Ising model on the hyperoctagon lattice, with J₁, J₂ and J₄′

The infinite hyperoctagon lattice has sites (1,0,−1), (0,0,0), (−1,1,0), (0,−1,1), repeated with periods (2,2,2), (2,−2,2) and (−2,2,2), with metric R² = x² + y² + z². Each site has a spin σ = ±1, and H = Σ J σᵢσⱼ, counting each pair once, with couplings labelled by symmetry class.

class | R² | example | pairs per site
1 | 2 | (0,0,0) to (−1,1,0) | 3/2
2 | 6 | (2,1,−1) to (0,0,0) | 3
4′ | 12 | (0,0,0) to (2,2,2) | 1

Bound the ground-state energy per site, E₀, for (J₁, J₂, J₄′) = (−3, 1, −1), (6, 1, −1), (−3, 1, 1) and (2, 1, 1).

With spatial averages C = ⟨σᵢσⱼ⟩, the energy per site is E = (3/2)J₁C₁ + 3J₂C₂ + J₄′C₄′. An inequality that holds in every state of a small cluster can be averaged over all the cluster's symmetry images. That makes it a linear constraint on these moments in any configuration, periodic or not. Below, a, b, c, … are the values on a cluster's sites, in order, and brackets give the classes of their pairs. Each step adds a constraint that the last optimum violates, and minimizes E again. The steps were picked from a wider search, with the final certificate known.

For (−3, 1, −1), E = −(9/2)C₁ + 3C₂ − C₄′. Term by term, E ≥ −17/2 at the moments (C₁, C₂, C₄′) = (1, −1, 1).
On the triangle a (1,0,−1), b (0,0,0), c (−1,1,0) [ab, bc in class 1; ac in 2], ⟨(a−b+c)²⟩ = 3 − 4C₁ + 2C₂ ≥ 1, as the sum is odd, so L₁ = 1 − 2C₁ + C₂ ≥ 0. It was −2 at the last optimum; now linear programming gives E ≥ −4 at (0, −1, 1).
On the equilateral triangle a (1,0,−1), b (−1,1,0), c (0,−1,1) [all pairs in class 2], (a+b+c)² ≥ 1 gives L₂ = 1 + 3C₂ ≥ 0. It was −2; now E ≥ −7/2 at (1/3, −1/3, 1).
The certificate is E + 7/2 = (9/4)L₁ + (1/4)L₂ + (1 − C₄′), in which no term is negative. From above, a search of periodic cells suggests σ = −1 only at (1,0,−1), (2,1,−1), (0,0,0), (3,1,0), (3,2,1), (0,3,1), (2,2,2), (1,3,2), with periods (0,4,0), (4,0,4), (4,0,−4) (16-site cell). Per cell 8 of 24, 32 of 48 and 0 of 16 pairs are antiparallel, which matches the optimum, so E₀ = −7/2.
Relative to the ordering energy (a uniformly random configuration’s energy minus this one’s), 7/2, the gap went 143%, 14%, 0, and dropping one constraint reopens it to 86% (L₁) or 14% (L₂). For general couplings the multipliers are −3J₁/4 on L₁, (J₁ + 4J₂)/4 on L₂ and −J₄′ on (1 − C₄′). Varying J₂ alone, the proof holds for J₂ ≥ 3/4. Below 3/4 the structure is beaten by σ = +1 everywhere, with moments (1, 1, 1).

For (6, 1, −1), E = 9C₁ + 3C₂ − C₄′. With L₁ and L₂, E ≥ −11 at (−1, −1/3, 1).
On the sites of L₁, (a+b+c)² ≥ 1 gives L₃ = 1 + 2C₁ + C₂ ≥ 0. It was −4/3; now E ≥ −7 at (−1, 1, 1).
On the tetrahedron a (1,0,−1), b (3,1,0), c (1,−1,2), d (0,0,0) [da in 1; ab, cd in 2; bc in 4′], one of a = b, b = c, c = d, d ≠ a must fail. Their failure rates obey 2(1 − C₂)/2 + (1 − C₄′)/2 + (1 + C₁)/2 ≥ 1, or L₄ = 2 + C₁ − 2C₂ − C₄′ ≥ 0. It was −2; now E ≥ −29/5 at (−3/5, 1/5, 1).
On a (3,1,0), b (1,−1,2), c (1,0,3), d (−1,2,1), e (0,3,1), f (2,1,−1) [bc, de, fa in 1; ab, cd, ef in 4′], one of a = b, b ≠ c, c = d, d ≠ e, e = f, f ≠ a must fail. Their failure rates obey 3(1 − C₄′)/2 + 3(1 + C₁)/2 ≥ 1, or L₅ = 4 + 3C₁ − 3C₄′ ≥ 0. It was −4/5; now E ≥ −17/3 at (−2/3, 1/3, 2/3).
On a (2,1,−1), b (0,0,0), c (3,1,0), d (−1,2,1), e (0,3,1), f (1,−1,2), g (2,2,2), k (1,0,3), add these lines, whose means follow the arrows:
  2(ac + de + fk) → 6C₁
  −(ab + bd + bf + cg + eg + gk) → −6C₂
  −(ae + bg + cf + dk) → −4C₄′
Over 2⁸ states the least sum is −8, so L₆ = 4 + 3C₁ − 3C₂ − 2C₄′ ≥ 0. It was −1/3; now E ≥ −39/7 at (−13/21, 5/21, 5/7).
The certificate is E + 39/7 = (27/7)L₃ + (1/7)L₅ + (2/7)L₆. Take σ = +1 only at (1,−1,−2), (1,3,−2), (−2,1,−1), (2,1,−1), (0,0,0), (4,0,0), (3,−2,1), (0,−1,1), (−1,2,1), (0,3,1), (4,3,1), (2,2,2), (1,0,3), (−2,1,3), (3,1,4), with periods (4,4,4), (4,−4,4), (−4,4,4) (32-site cell). Per cell 39 of 48, 36 of 96 and 6 of 32 pairs are antiparallel, and the moments are (−5/8, 1/4, 5/8), so −39/7 ≤ E₀ ≤ −11/2. The gap, (1/7)·(1/4) + (2/7)·(1/8) = 1/14, comes from L₅ = 1/4 and L₆ = 1/8. The search did not close it.
Relative to the ordering energy, 11/2, the gap went 100%, 27%, 5.5%, 3.0%, 1.3%, and dropping one constraint widens it to 88% (L₃), 3.0% (L₅) or 3.0% (L₆). The simpler choice of σ = −1 only where 2x + y ≡ 0, 1 mod 4 (8-site cell) has moments (−1, 1, −1), so the certificate's nonzero term is L₅ = 4, and it lies (1/7)·4 = 4/7 above the lower bound.

For (−3, 1, 1), E = −(9/2)C₁ + 3C₂ + C₄′. With L₁ to L₆, E ≥ −7/2 at (1/3, −1/3, −1).
The certificate is E + 7/2 = (9/4)L₁ + (1/4)L₂ + (1 + C₄′). Take σ = −1 only where y ≡ 0, 1 mod 4 (8-site cell). Per cell 4 of 12, 16 of 24 and 8 of 8 pairs are antiparallel, which matches the optimum, so E₀ = −7/2.
Relative to the ordering energy, 7/2, dropping one constraint reopens the gap to 86% (L₁) or 14% (L₂). As C₁ = 1/3 − (1/2)L₁ + (1/6)L₂, any configuration within ε of E₀ has 1/3 − (2/9)ε ≤ C₁ ≤ 1/3 + (2/3)ε.

For (2, 1, 1), E = 3C₁ + 3C₂ + C₄′. With L₁ to L₆, E ≥ −3 at (−1/3, −1/3, −1).
The certificate is E + 3 = (1/2)L₂ + (3/2)L₃ + (1 + C₄′). Take σ = −1 only at (1,3,−2), (0,0,0), (3,1,0), (3,2,1), (0,3,1), (−2,2,2), (1,0,3), (2,1,3), with periods (0,4,0), (4,0,4), (4,0,−4) (16-site cell). Per cell 16 of 24, 32 of 48 and 16 of 16 pairs are antiparallel, which matches the optimum, so E₀ = −3.
Relative to the ordering energy, 3, dropping one constraint reopens the gap to 33% (L₂) or 67% (L₃). For general couplings the multipliers are (4J₂ − J₁)/4 on L₂, 3J₁/4 on L₃ and J₄′ on (1 + C₄′). Varying J₂ alone, the proof holds for J₂ ≥ 1/2. Below 1/2 the structure is beaten by σ = −1 only where 2x + y ≡ 0, 1 mod 4 (8-site cell), with moments (−1, 1, −1).

The searches whose results were kept took 0.6 s.